Casimir bounds for Mn₈Cr₂ as a 10-site fragment of the body-centred cubic lattice

Sites 1, 2, 3, 5, 6, 8, 9, 10 are Mn²⁺ (s = 5/2); sites 4, 7 are Cr³⁺ (s = 3/2). H = Σ J Sᵢ·Sⱼ over 14 bonds (model values, cm⁻¹):
J = 8 on 2–4, 3–4, 3–7, 4–8, 7–8, 7–9
J = 4 on 1–2, 1–3, 3–5, 3–6, 5–8, 6–8, 8–10, 9–10
Bound E₀, the lowest of its 2.7×10⁷ energies, by splitting H into solvable pieces.

Bounds, including those in the coupled state's steps, are rounded outwards (lower ones down, upper ones up). Gaps, the slack and its shares come from the printed numbers.

If H is a sum of pieces, E₀ is at least the sum of their lowest eigenvalues. S(A) sums the spins on the sites A, so S(A)² = Σ s(s+1) + 2Σ Sᵢ·Sⱼ. Two such spins of sizes a and b, coupled to c (written a ⊗ b → c), have S(A)·S(B) = [c(c+1) − a(a+1) − b(b+1)]/2. Images are under the 4 symmetries generated by (5 6) and (1 10)(2 9)(3 8)(4 7).

Minimizing each bond, E₀ ≥ −8×4×(5/2)×(5/2 + 1) − 6×8×(3/2)×(5/2 + 1) = −532. That would need S₃·S(1,4,5,6,7) = −3×8.75 − 2×5.25 = −36.75, below its minimum −28.75.

A star is a site with some of its neighbours. A linear program shares the couplings among stars:
  4 S₃·S(1,4,5,6,7) ≥ −4×(5/2)×(21/2 + 1) = −115; likewise S₈·S(4,5,6,7,10)
  4 S₄·S(2,3,8) ≥ −4×(3/2)×(15/2 + 1) = −51; likewise S₇·S(3,8,9)
  4 S₂·S(1,4) ≥ −4×(5/2)×(4 + 1) = −50; likewise S₉·S(7,10)
Pairs in several pieces get their full J: 2×4 = 8 on 2–4, 3–4, 3–7 (and pairs equivalent by symmetry). So E₀ ≥ −2×115 − 2×51 − 2×50 = −432. Bicliques such as S(3,8)·S(4,5,6,7) gain nothing.

Any state's mean energy bounds E₀ from above. A collinear state with 2, 3, 8, 9 down satisfies every bond and gives −6×30 − 8×25 = −380. In a coupled state Sᵢ acts as gᵢS(A) (projection theorem), with g = 1 at first. Joining A to B adds the energy K times the product S(A)·S(B), where K = Σ J gᵢgⱼ over the bonds between them:
  Align S(1,4,5,6) to 9: g = 1/6 for s = 3/2 and 5/18 for s = 5/2.
  Align S(8,9) to 5: g = 1/2.
  S(1,4,5,6) with S₂, 9 ⊗ 5/2 → 13/2: product (48.75 − 90 − 8.75)/2 = −25, K = 4×(5/18) + 8×(1/6) = 22/9, energy −550/9; g scales by (90 − 25)/48.75 = 4/3 and −1/3.
  S(1,2,4,5,6) with S₇, 13/2 ⊗ 3/2 → 8: product (72 − 48.75 − 3.75)/2 = 9.75, K = 0, energy 0; g scales by (48.75 + 9.75)/72 = 13/16 and 3/16.
  S(1,2,4,5,6,7) with S₃, 8 ⊗ 5/2 → 11/2: product (35.75 − 72 − 8.75)/2 = −22.5, K = 3×4×(65/216) + 8×(13/72) + 8×(3/16) = 59/9, energy −147.5; g scales by (72 − 22.5)/35.75 = 18/13 and −5/13.
  S(1…7) with S₁₀, 11/2 ⊗ 5/2 → 8: product (72 − 35.75 − 8.75)/2 = 13.75, K = 0, energy 0; g scales by (35.75 + 13.75)/72 = 11/16 and 5/16.
  S(1…7,10) with S(8,9), 8 ⊗ 5 → 3: product (12 − 72 − 30)/2 = −45, K = 8×(11/64)×(1/2) + 2×4×(55/192)×(1/2) + 2×8×(297/1664)×(1/2) + 2×4×(5/16)×(1/2) = 2815/624, energy < −203.00.
So E₀ ≤ −550/9 − 147.5 − 203.00 < −411.61, with S = 3.

method | certified E₀ | relative gap to −420.88
14 bonds | ≥ −532.00 | 26%
+ 66 stars | ≥ −432.00 | 2.6%
+ 13 bicliques | ≥ −432.00 | 2.6%
+ mixtures of S(A)², S(B)², S(A)·S(B) (0.5 s) | ≥ −432.00 | 2.6%
SDP, ⟨O†O⟩ ≥ 0 for O linear in the spins (21 moments, <0.1 s) | ≥ −554.96 | 32%
SDP, O quadratic (408 moments, 0.2 s) | ≥ −421.34 | 0.11%
collinear | ≤ −380.00 | 9.7%
coupled | ≤ −411.61 | 2.2%
matrix-product state (80 multiplets kept, S = 3, 2 s) | ≤ −420.88 | 0

Uncertified ⟨Sᵢ·Sⱼ⟩, averaged over images, in the matrix-product state (coupled state in brackets): −7.51 (−6.99) on 1–2, −6.60 (−6.90) on 1–3, −4.34 (−4.09) on 2–4, −4.09 (−4.04) on 3–4, −6.79 (−6.61) on 3–5, −4.03 (−4.04) on 3–7. The last split's slack, −420.88 + 432 = 11.12, divides among its pieces by how far their means in that state (from unrounded correlations) exceed their minima:
piece | mean | minimum | share with images
4 S₂·S(1,4) | −47.37 | −50 | 47%
4 S₃·S(1,4,5,6,7) | −113.24 | −115 | 32%
4 S₄·S(2,3,8) | −49.82 | −51 | 21%